Moment hierarchy for the spin-1/2 Heisenberg model on the triangular kagome lattice, J = (1, 1)

Spins 1/2 sit on the infinite triangular kagome lattice (a kagome lattice with a small triangle set into each triangle). Its 2D cell has nine sites (A1 to A3, B1 to B6), and B5(0,−1) is B5 shifted by (0,−1) cells. Each cell's 18 bonds form two symmetry classes:
class 1, J₁ = 1: A1–B1, A1–B3, A1–B5(0,−1), A1–B6(0,−1), A2–B1, A2–B2, A2–B4, A2–B5, A3–B2, A3–B3, A3–B4(−1,0), A3–B6(−1,0) (making a connected net)
class 2, J₂ = 1: B1–B2, B1–B3, B2–B3, B4–B5, B4–B6, B5–B6 (making triangles)
H = Σ J Sᵢ·Sⱼ counts each bond once, with ħ = 1. Bound the ground-state energy per site, e.

Bounds and proved ranges are rounded outwards (lower ends down, upper ends up), and a tiny safety margin can shift even round values. Gaps and percentages come from the printed numbers.

Let c₁, c₂ be the means of ⟨S·S⟩ over each class. Then e = (4/3)c₁ + (2/3)c₂. Adding angular momenta shows 2c₁ + c₂ ≥ −3/4 on a triangle (A2, B1, B2). Multiplying by 2/3 gives e ≥ −0.5000.

Any state bounds e from above. These repeat a unit along the given cell vectors, perhaps with commuting or disjoint gates on top, so that interval arithmetic can evaluate them on the infinite lattice.
optimized unit | repeated by | e ≤
nine unentangled spins | (1,0) (0,1) | −0.25 + 10⁻⁶
nine spins with 18 commuting gates exp(−iθSᶻSᶻ), one a bond, in local axes | (1,0) (0,1) | −0.3776
one 15-site and one 12-site cluster | (1,0) (1,−3) | −0.4275
one 16-site and one 11-site cluster joined by three 4-site gates | (1,1) (1,−2) | −0.4353

The matrix ⟨P†Q⟩ over any list of operators is positive semidefinite in every state. A ground state averaged over symmetries keeps its energy, so entries can be equated under translations and 12 point operations, and many vanish or coincide by spin symmetries and time reversal. Optimizing over the remaining entries, or moments, is a semidefinite program, whose dual certificate is verified in interval arithmetic. Lists are centred on A1 and B1, with 1 included, and reach is the sum of an operator's sites' distances from the centre, in bonds. For example, with A1, B1, B3 as sites 0 to 2, the matrix's real part, summed over components, includes
P \ Q | S₀ | S₁ | S₂ | iS₀×S₁ | iS₀×S₂
S₀ | 3/4 | c₁ | c₁ | −c₁ | −c₁
S₁ | c₁ | 3/4 | c₂ | c₁ | 0
S₂ | c₁ | c₂ | 3/4 | 0 | c₁
iS₀×S₁ | −c₁ | c₁ | 0 | 3/8 − (1/2)c₁ | (1/2)c₂
iS₀×S₂ | −c₁ | 0 | c₁ | (1/2)c₂ | 3/8 − (1/2)c₁

rung | operators added (how many at each centre) | moments | e ≥ | relative gap to −0.4353 | uncertified c₁, c₂ | seconds
1 | Sᵢ to reach 1 (5+5) | 6 | −0.7501 | 72% | −0.38, −0.37 | <0.1
2 | Sᵢ to reach 5 (47+45) | 86 | −0.7501 | 72% | −0.38, −0.37 | <0.1
3 | Sᵢ·Sⱼ on bonds to reach 6 (30+30) | 169 | −0.5001 | 15% | −0.28, −0.18 | <0.1
4 | Sᵢ×Sⱼ on bonds to reach 8 (54+48) | 480 | −0.5001 | 15% | −0.27, −0.21 | 0.3
5 | rank-2 SᵢSⱼ on bonds to reach 6 (30+30) | 480 | −0.5001 | 15% | −0.27, −0.20 | 0.3
6 | products of spins two steps apart to reach 3 (42+42) | 886 | −0.4849 | 11% | −0.25, −0.23 | 0.9
7 | three-spin products to reach 3 (56+56) | 1332 | −0.4661 | 7.1% | −0.24, −0.23 | 2
8 | Sᵢ·Sⱼ on bonds to reach 10 (78+78); Sᵢ×Sⱼ on bonds to reach 10 (78+78); rank-2 SᵢSⱼ on bonds to reach 10 (78+78); products of spins two steps apart to reach 8 (216+204); three-spin products to reach 8 (200+200) | 6906 | −0.4621 | 6.2% | −0.23, −0.23 | 110
Rank 2 is the symmetric traceless part of the tensor product, and pairs two steps apart get all three products. Three-spin products live on connected triples, as Sᵢ(Sⱼ·Sₖ) and Sᵢ·(Sⱼ×Sₖ). The levels of a triangle require 2c₁ + c₂ ≥ −0.75, but rungs 1 and 2 have −1.13 and −1.13. Rung 3 has −0.74.

Starting from rung 7's −0.4661, each group of operators is either dropped or extended by one shell, and the extensions' gains were used to choose rung 8:
operators | e ≥ if dropped | next reach (how many) | moments | e ≥ if extended
Sᵢ | −0.4682 | 6 (69+66) | 1574 | −0.4660
Sᵢ·Sⱼ on bonds | −0.4669 | 7 (46+42) | 1421 | −0.4658
Sᵢ×Sⱼ on bonds | −0.4696 | 9 (70+68) | 1574 | −0.4658
rank-2 SᵢSⱼ on bonds | −0.4661 | 7 (46+42) | 1421 | −0.4661
products of spins two steps apart | −0.4675 | 4 (72+72) | 1562 | −0.4651
three-spin products | −0.4849 | 4 (80+84) | 1696 | −0.4644
Dropping three-spin products costs most, 0.0188 or 61% of that rung's gap. Of the extensions that were run, that of three-spin products gains most, 0.0017 or 5.5% of that rung's gap. Adding Sᵢ·Sⱼ on bonds gained 0.25 at first, but only 0.0008 of that is lost by dropping them now.

Rung 8 raises the −0.5000 worked out above to −0.4621, with a separate certificate that isn't printed. So −0.4621 ≤ e ≤ −0.4353, which is 0.1853 to 0.2121 below the unentangled state's −0.25. Diagonalizing 18 sites with periods (1,0) (1,−2) gives an uncertified −0.4506. Minimizing and maximizing a mean under rung 7 and e ≤ −0.4353 bounds it too.
symmetry-averaged mean | rung 8, uncertified | best trial state | proved range
c₁ | −0.232 | −0.204 | −0.291 to −0.201
c₂ | −0.230 | −0.245 | −0.251 to −0.071
S·S on A1–B2 (2 steps) | 0.155 | not run | −0.049 to 0.242
S·S on A1–A2 (2 steps) | −0.038 | not run | −0.173 to 0.174
S·S on A1–B4 (3 steps) | 0.021 | not run | ≥ −0.291
S·S on A1–B5 (3 steps) | 0.020 | not run | ≥ −0.291
S·S on A1–B6 (4 steps) | 0.0001 | not run | not run

At other values of J₂, rung 7 and a state with commuting gates, its repeating unit and angles chosen afresh for each row, give these bounds, beside the rung's uncertified means:
J₂ | e ≥ | e ≤ | relative gap | c₁ | c₂ | S·S on A1–B2
0.25 | −0.4446 | −0.4258 | 4.4% | −0.36 | 0.21 | −0.16
0.5 | −0.4127 | −0.3901 | 5.8% | −0.32 | 0.05 | −0.03
0.75 | −0.4327 | −0.3589 | 21% | −0.26 | −0.17 | 0.11
1.25 | −0.5058 | −0.4087 | 24% | −0.23 | −0.24 | 0.18
1.5 | −0.5468 | −0.4425 | 24% | −0.22 | −0.25 | 0.18
2 | −0.6297 | −0.5381 | 17% | −0.22 | −0.25 | 0.17